Closing an energy window from both sides: 7 electrons in 8 orbitals of Sc(CO)₃

Sc(CO)₃, trigonal planar at the metal. It lies in the xz plane. Bond lengths in Å: Sc–C2, Sc–C4, Sc–C6 2.02; C2–O3, C4–O5, C6–O7 1.15. We keep 7 electrons in 8 localized ROHF/6-31G orbitals of the quartet, and freeze the other 56. Filled in the mean field: 1 = πy(C4–O5), 2 = πy(C6–O7). Half filled: 3 = dxz(Sc) + px(C2) − px(O3), 4 = σ(C4–Sc–C6), 5 = dxy(Sc). Empty: 6 = p(C4) + p(C6), 7 = πy*(C4–O5), 8 = πy*(C6–O7).

H = Σ h_pq E_pq + ½ Σ (pq|rs)(E_pq E_rs − δ_qr E_ps), where E_pq = a_p†a_q + b_p†b_q, and a and b annihilate up and down electrons. Our bounds are for this finite model, defined by these rounded integrals, with h_pq = h_qp, (pq|rs) = (qp|rs) = (rs|pq) and all others zero. Repulsion integrals under 8 were replaced by their mean field. All energies are in millihartree.
h11 = −2049, h22 = −2049, h33 = −1305, h44 = −1670, h55 = −1609, h66 = −1613, h77 = −1600, h88 = −1600, h15 = 15, h17 = 20, h18 = 16, h25 = −15, h27 = 16, h28 = 20, h36 = −205, h57 = −60, h58 = 60, h78 = −59
(11|11) = 615, (11|22) = 107, (11|33) = 154, (11|44) = 241, (11|55) = 216, (11|66) = 277, (11|77) = 484, (11|88) = 130, (22|22) = 615, (22|33) = 154, (22|44) = 241, (22|55) = 216, (22|66) = 277, (22|77) = 130, (22|88) = 484, (33|33) = 319, (33|44) = 205, (33|55) = 248, (33|66) = 211, (33|77) = 190, (33|88) = 190, (44|44) = 283, (44|55) = 284, (44|66) = 265, (44|77) = 274, (44|88) = 274, (55|55) = 389, (55|66) = 241, (55|77) = 284, (55|88) = 284, (66|66) = 307, (66|77) = 296, (66|88) = 296, (77|77) = 506, (77|88) = 169, (88|88) = 506
(15|15) = 20, (17|17) = 131, (25|25) = 20, (28|28) = 131, (34|34) = 19, (36|36) = 46, (46|46) = 86, (57|57) = 66, (58|58) = 66, (67|67) = 9, (68|68) = 9, (78|78) = 8
(11|15) = −51, (11|17) = −99, (11|18) = −16, (11|28) = 9, (11|34) = −46, (11|36) = 49, (11|46) = −117, (11|57) = 107, (11|58) = 31, (11|78) = 15, (22|17) = 9, (22|25) = 51, (22|27) = −16, (22|28) = −99, (22|34) = 46, (22|36) = 49, (22|46) = 117, (22|57) = −31, (22|58) = −107, (22|78) = 15, (33|15) = 10, (33|17) = 15, (33|25) = −10, (33|28) = 15, (33|36) = −56, (33|57) = −32, (33|58) = 32, (33|78) = −15, (44|15) = 8, (44|17) = 17, (44|25) = −8, (44|28) = 17, (44|36) = 32, (44|57) = −10, (44|58) = 10, (55|15) = 17, (55|17) = 25, (55|25) = −17, (55|28) = 25, (55|36) = 12, (55|57) = −62, (55|58) = 62, (55|78) = −29, (66|17) = 14, (66|28) = 14, (66|36) = 31, (66|57) = 19, (66|58) = −19, (77|17) = 26, (77|25) = −9, (77|28) = 14, (77|34) = −41, (77|36) = 44, (77|46) = −106, (77|57) = 78, (77|58) = 49, (88|15) = 9, (88|17) = 14, (88|28) = 26, (88|34) = 41, (88|36) = 44, (88|46) = 106, (88|57) = −49, (88|58) = −78
(15|17) = 50, (15|57) = −9, (17|18) = 11, (25|28) = −50, (25|58) = −9, (27|28) = 11, (34|46) = 35, (34|57) = −17, (34|58) = −17, (36|57) = 15, (36|58) = −15, (46|57) = −41, (46|58) = −41, (57|58) = −15, (57|78) = 18, (58|78) = −18

We want a narrow window on the energy E of the lowest quartet. Is the lower bound or the trial state more at fault? The variational 2-RDM (two-electron reduced density matrix) lower bound, or bootstrap, is a semidefinite program. Its unknowns are the one- and two-body moments (expectation values), and it minimizes ⟨H⟩ under conditions that the true state meets. The moments that it finds, the minimizer, need not be those of any state. They can be taken real, and averaged over spin rotations and the changes of orbitals' signs that leave H unchanged. For an open shell, averaging over rotations makes the program smaller but the bound weaker. We start with the sum rules ⟨N⟩ = 7, ⟨E_pq N⟩ = 7⟨E_pq⟩ and ⟨S²⟩ = 15/4, and with ⟨O†O⟩ ≥ 0 for every O that removes two electrons (the P condition), adds two (Q) or moves one (G). At each step we try further conditions, going on to larger ones, up to a limit, if none gains much. We shortlist them by their results, and from that list keep the cheapest that gains at least three quarters as much as the best. We then try some larger trial states, and take the smallest that would gain more than that condition did. As if full CI were out of reach, we allow at most 1142 coefficients.

For orbital 1, say, n1 = E11, q1 = n1 − 1, S1 is its spin, and z1 and s1 project on zero and single occupation. A configuration lists the number of electrons in each orbital. The upper bound comes from a cheap configuration-interaction (CI) trial state, here CI in the configurations 22111000, 02111020, 20111002, 22100110, 22100101, 02112010, 20112001, 22010110, 22010101, 12111010 and 21111001, at −8048.085. Its main configurations, with their weights rounded down, are 22111000 94.0%, 02111020 1.4%, 20111002 1.4%, 22100110 0.96%, 22100101 0.96%, 02112010 0.28%. We start from the minimizer's likeliest configuration, and add others, now and later, in order of their gains in perturbation theory. Numbers are computed in floating point unless they are called proved. Proved bounds are rounded outwards. Unproved energies and gains can be off by 1 in their last digit, as we round them so that they add up. Working uses the printed numbers, an expectation value given without working uses the unrounded moments, and a 0 may be a small number rounded.

Step 1. P, Q and G give −8072.786, which leaves a gap of 24.701. We show a few of the moments, rounded, in units of 10⁻⁴. We mostly pick ones that differ a lot from the trial state's, or that a test below depends on.
moment | meaning | trial state | minimizer
n6 | electrons in orbital 6 | 215 | 775
s4 | σ(C4–Sc–C6) singly occupied | 9807 | 9069
z1 | πy(C4–O5) empty | 177 | 305
z2 | πy(C6–O7) empty | 177 | 305
S1·S3 | spin correlation of πy(C4–O5) and orbital 3 | 2 | 163
S2·S3 | spin correlation of πy(C6–O7) and orbital 3 | 2 | 163
E71² | a pair from πy(C4–O5) to πy*(C4–O5) | −2365 | −3017
Against the trial state, the minimizer changes the terms of H that move no electrons by +46.89. Among the others, it saves most on moving a pair from πy(C4–O5) to πy*(C4–O5) (−8.54), then a pair from πy(C6–O7) to πy*(C6–O7) (−8.54), then two electrons from σ(C4–Sc–C6) and dxy(Sc) to orbital 6 and πy*(C4–O5) (−7.78).

Erdahl's T1 condition is ⟨O†O + OO†⟩ ≥ 0 for any sum O of products of three annihilators. The three-body terms cancel. T2 is like T1, but for products of a creator followed by two annihilators. The negative eigenvalues of the whole T1 matrix, over spin orbitals, add up to −5720 in those units, with most weight on products of the orbitals 167 (12%), 268 (12%), 137 (6%) and 238 (6%). Those of T2 add up to −28200, led by 7†57 (2%), 8†58 (2%), 7†67 (2%) and 8†68 (2%).

To find the numbered tests, we scan thousands of simple inequalities at the minimizer, and pick a few that it breaks, favouring short ones with a large estimated gain.

(1) An odd number of electrons in orbital 3 leaves a net spin. With Y = q3 and T = 2 S1 − S3, Y + 2Tz is odd, so its square is at least 1, and averaging over rotations gives 3Y² + 4T² ≥ 3.
⟨Y²⟩ = ⟨1 − s3⟩ = 10000 − 9878 = 122
⟨T²⟩ = ⟨3 s1 + ¾ s3 − 4 S1·S3⟩ = 3(54) + ¾(9878) − 4(163) = 6918.5
⟨3Y² + 4T² − 3⟩ = 3(122) + 4(6918.5) − 30000 = −1960, which is impossible. The trial state gives 135.

(2) The spin of orbital 3 can couple to πy(C6–O7) only while that holds one electron, and S2·S3 is −¾ in a singlet and ¼ in a triplet. So S2·S3 ≤ ¼ s2.
⟨¼ s2 − S2·S3⟩ = ¼(54) − 163 = −149.5, which is impossible. The trial state gives 1.6.

Braces limit O to some orbitals. Three sets in braces give the orbitals for each of O's three factors. Doublet or quartet limits O to that spin. Three-positivity is ⟨O†O⟩ ≥ 0 for every O with terms of degree one and three, with the three-body moments as new unknowns.
A condition's cost is its number of Lagrange multipliers: one for an equation or inequality, and r(r + 1)/2 for each spin block with r rows, which makes 6304 for P, Q and G. Its least eigenvalue is that of its matrix at the current minimizer, in the moments' units, with a row for each distinct product of operators. Its gain is the rise in the bound when we add it and solve again. Higher moments are chosen to make the least eigenvalue as large as possible, even where kept conditions share them.
To search for good orbitals for a type of condition, we estimate the gains of many choices, solve with up to three of the most promising, and list the best. Other candidates may just take the orbitals of a numbered test. In all we solve with 10 conditions, and list 6.
condition | cost | least eigenvalue | gain
(1) alone | 1 | – | 0.378
(2) alone | 1 | – | 0.488
doublet T2 on {1,2,7,8}†{3}{1,2} | 136 | −199 | 1.022
T1 on {1,2}{3,6}{7,8} | 172 | −163 | 2.161
quartet T1 on {1,2,4,5,6,7,8} | 630 | −79 | 1.111
three-positivity on {1,2,3} | 1094 | −111 | 0.986
We keep T1 on {1,2}{3,6}{7,8}, and the gap falls to 22.540.

We can also lower the upper bound. The trial state has 17 coefficients, one for each spin-adapted configuration, and we try some with more.
trial state | coefficients | fall in energy
the same CI with 20111011 and 02111011 added | 25 | 0.991
the same CI with 20111011, 02111011, 00111022, 21112000, 12112000, 02100121, 20100112, 00112021 and 00112012 added | 32 | 2.695
CISD (up to two electrons moved from 22111000) | 316 | 2.154
CISDT (up to three electrons moved from 22111000) | 888 | 2.722
We move to the same CI with 20111011, 02111011, 00111022, 21112000, 12112000, 02100121, 20100112, 00112021 and 00112012 added, at −8050.780, and the gap falls to 19.845.

Step 2.
moment | meaning | trial state | minimizer
n6 | electrons in orbital 6 | 226 | 696
s4 | σ(C4–Sc–C6) singly occupied | 9796 | 9225
z1 | πy(C4–O5) empty | 199 | 303
S1·S4 | spin correlation of πy(C4–O5) and σ(C4–Sc–C6) | 5 | 150
E64E75 | electrons from σ(C4–Sc–C6) to orbital 6 and from dxy(Sc) to πy*(C4–O5) | 981 | 1745

The negative eigenvalues of T1 add up to −4866, led by 167 (10%), 268 (10%), 147 (8%) and 248 (8%). Those of T2 add up to −24133, led by 5†17 (2%), 5†28 (2%), 1†14 (2%) and 2†24 (2%).

(3) While πy(C4–O5) holds one electron, the other orbitals have spin 1 or 2, to make 3/2 in all. Then S1·S = ½(S² + S1² − (S − S1)²) is 5/4 or −¾. So S1·S ≤ (5/4) s1.
⟨S1·S⟩ = ⟨¾ s1 + S1·S2 + S1·S3 + S1·S4 + S1·S5 + S1·S6 + S1·S7 + S1·S8⟩ = ¾(61) + 9 + 30 + 150 + 29 + 40 + (−6) + 10 ≈ 308
⟨(5/4) s1 − S1·S⟩ = (5/4)(61) − 308 ≈ −232, which is impossible. The trial state gives 6.

(4) W = S1·S7 − 3 S1·S4 vanishes unless πy(C4–O5) has an unpaired electron. If only orbital 7 has one too, W ≥ −¾, and if only 4 has, W ≥ −¾. If both have, W is −½ in the quartet and ½ ± ½√13 in the doublets. So, rounding down, W ≥ −(11/8) s1.
⟨(11/8) s1 + S1·S7 − 3 S1·S4⟩ = (11/8)(61) + (−6) − 3(150) ≈ −372, which is impossible. The trial state gives 11.7.

We solve with 12 conditions, and list 8.
condition | cost | least eigenvalue | gain
(3) alone | 1 | – | 0.717
(3) for every choice of orbitals | 8 | – | 2.302
T2 on {3,4,6}†{2}{2,5,7,8} | 276 | −179 | 1.483
(4) for every choice of orbitals | 336 | – | 1.105
quartet T1 on {1,2,4,5,6,7,8} | 630 | −48 | 0.464
T1 on {1,4,5,6,7} | 875 | −165 | 2.797
three-positivity on {1,2,4} | 1094 | −100 | 1.092
doublet T2 on {3,4,6}†{1,2,5}{5,7,8} | 1326 | −179 | 3.742
We keep doublet T2 on {3,4,6}†{1,2,5}{5,7,8}, and the gap falls to 16.103.

trial state | coefficients | fall in energy
the same CI with 22110010, 22110001, 20101111 and 02101111 added | 42 | 0.427
CI with a fixed number of electrons in each group of orbitals (2 in {1,7}, 2 in {2,8}, 1 in {3}, 1 in {4,6}, 1 in {5}) | 68 | −18.417
multireference CISD (up to two electrons moved from 22111000 or 02111020) | 504 | 0.537
multireference CISD (up to two electrons moved from 22111000, 02111020 or 20111002) | 683 | 1.184
The condition gained more, so the trial state stays.

Step 3.
moment | meaning | trial state | minimizer
q4 | excess electrons in σ(C4–Sc–C6) | −204 | −881
s4 | σ(C4–Sc–C6) singly occupied | 9796 | 8906
z2 | πy(C6–O7) empty | 199 | 277
S2·S4 | spin correlation of πy(C6–O7) and σ(C4–Sc–C6) | 5 | 88
E43² | a pair from orbital 3 to σ(C4–Sc–C6) | 0 | 71
Against the trial state, the minimizer changes the terms of H that move no electrons by +34.67. Among the others, it saves most on moving an electron from σ(C4–Sc–C6) to orbital 6 (−10.84), then two electrons from σ(C4–Sc–C6) and dxy(Sc) to orbital 6 and πy*(C4–O5) (−4.90), then two electrons from σ(C4–Sc–C6) and dxy(Sc) to orbital 6 and πy*(C6–O7) (−4.90).

The negative eigenvalues of T1 add up to −3968, led by 167 (10%), 268 (10%), 147 (9%) and 248 (9%). Those of T2 add up to −18042, led by 5†17 (2%), 5†28 (2%), 1†14 (1%) and 2†24 (1%).

(5) While πy(C6–O7) holds one electron, the other orbitals have spin 1 or 2, to make 3/2 in all. Then S2·S = ½(S² + S2² − (S − S2)²) is 5/4 or −¾. So S2·S ≤ (5/4) s2.
⟨S2·S⟩ = ⟨¾ s2 + S1·S2 + S2·S3 + S2·S4 + S2·S5 + S2·S6 + S2·S7 + S2·S8⟩ = ¾(68) + 5 + 62 + 88 + 28 + 46 + 25 + (−2) = 303
⟨(5/4) s2 − S2·S⟩ = (5/4)(68) − 303 = −218, which is impossible. The trial state gives 6.

(6) An orbital that is empty or doubly occupied acts as a spin ½ (Anderson's pseudospin), which adding a pair flips. W = ¼[(n3 − 1)(n4 − 1) + (E34² + E43²)] is a product of the pseudospins of orbital 3 and σ(C4–Sc–C6). It is ¼ or −¾ if neither is singly occupied, and otherwise 0. So W ≤ ¼(1 − s3).
⟨¼(1 − s3) − W⟩ = ⟨¼ − ¼ s3 − ¼ q3q4 − ½ E43²⟩ = 2500 − ¼(9939) − ¼(116) − ½(71) ≈ −49, which is impossible. The trial state gives 5.5.

We solve with 11 conditions, and list 8.
condition | cost | least eigenvalue | gain
(6) alone | 1 | – | 0.158
(5) alone | 1 | – | 0.618
(5) for every choice of orbitals | 8 | – | 1.355
T1 on {2,6}{5,8}{3,4,6,8} | 484 | −146 | 2.348
T1 on {2,4,5,6,8} | 875 | −146 | 2.447
T1 on {1,4,5,6,7} | 875 | −146 | 2.447
three-positivity on {2,5,8} | 1094 | −154 | 1.920
T2 on {1,2,5,8}†{2,4,8}{2,5,8} | 1896 | −117 | 1.107
We keep T1 on {2,6}{5,8}{3,4,6,8}, and the gap falls to 13.755.

trial state | coefficients | fall in energy
the same CI with 22110010 and 22110001 added | 34 | 0.207
the same CI with 22110010, 22110001, 20101111, 02101111, 02010121, 20010112, 12101110 and 21101101 added | 52 | 0.573
multireference CISD (up to two electrons moved from 22111000 or 02111020) | 504 | 0.537
CI with at most three singly occupied orbitals | 560 | −2.754
The condition gained more, so the trial state stays.

Step 4.
moment | meaning | trial state | minimizer
n6 | electrons in orbital 6 | 226 | 619
s4 | σ(C4–Sc–C6) singly occupied | 9796 | 9227
z1 | πy(C4–O5) empty | 199 | 270
S1·S3 | spin correlation of πy(C4–O5) and orbital 3 | 5 | 50
E64 | an electron from σ(C4–Sc–C6) to orbital 6 | 0 | 137

The negative eigenvalues of T1 add up to −2729, led by 167 (13%), 147 (8%), 248 (6%) and 278 (6%). Those of T2 add up to −15700, led by 5†17 (2%), 5†28 (2%), 7†16 (2%) and 2†25 (1%).

(7) The spin of orbital 3 can couple to πy(C4–O5) only while that holds one electron. So S1·S3 ≤ ¼ s1.
⟨¼ s1 − S1·S3⟩ = ¼(57) − 50 ≈ −36, which is impossible. The trial state gives 1.2.

We solve with 10 conditions, and list 6.
condition | cost | least eigenvalue | gain
(7) for every choice of orbitals | 56 | – | 0.375
T1 on {2,5,7,8} | 220 | −118 | 0.436
T1 on {1}{3,4,6}{1,5,7,8} | 276 | −107 | 2.351
quartet T1 on {1,3,4,5,6,7,8} | 630 | −34 | 0.270
T1 on {1,4,5,6,7} | 875 | −102 | 1.884
T2 on {1,2,5}†{1,2,5}{1,2,3,7} | 2208 | −101 | 0.903
We keep T1 on {1}{3,4,6}{1,5,7,8}, and the gap falls to 11.404.

trial state | coefficients | fall in energy
the same CI with 22110010 and 22110001 added | 34 | 0.207
the same CI with 22110010, 22110001, 20101111 and 02101111 added | 42 | 0.427
the same CI with 22110010, 22110001, 20101111, 02101111, 02010121, 20010112, 12101110 and 21101101 added | 52 | 0.573
multireference CISD (up to two electrons moved from 22111000 or 02111020) | 504 | 0.537
The condition gained more, so the trial state stays.

We stop here, at our limit of four steps.

T2′ extends T2 by letting each of its two squares add its own single annihilators, on any of the same orbitals, to O.
These four additions cost 2258. Leaving out each addition in turn would lose 0.007, 2.064, 1.704 and 2.351. For comparison, with the last trial state, P, Q and G would leave 9.733 with all of T1 at a cost of 15792, or 3.017 with all of T2′ at a cost of 164856.

For the member of the multiplet with Sz = S, which S₊ annihilates, instead of the average over rotations, P, Q and G alone would cost 18200 and leave an energy gap of 5.878.

For the conditions that we kept, the Lagrange multipliers write H as a constant plus terms with nonnegative expectation values (a sum-of-squares certificate, too long to print). Rounding them and the trial state, checking in exact arithmetic and rounding the result outwards proves −8062.184 ≤ E ≤ −8050.779.
Evaluating the certificate in the trial state shows where the remaining gap is, rounded so as to add up: 1.394 in P, 0.666 in Q, 6.151 in G, 0.066 in T1 on {1,2}{3,6}{7,8}, 1.692 in doublet T2 on {3,4,6}†{1,2,5}{5,7,8}, 0.526 in T1 on {2,6}{5,8}{3,4,6,8} and 0.909 in T1 on {1}{3,4,6}{1,5,7,8}. Full CI, which is affordable here, gives −8052.146, so 1.366 of the gap is the trial state's own error.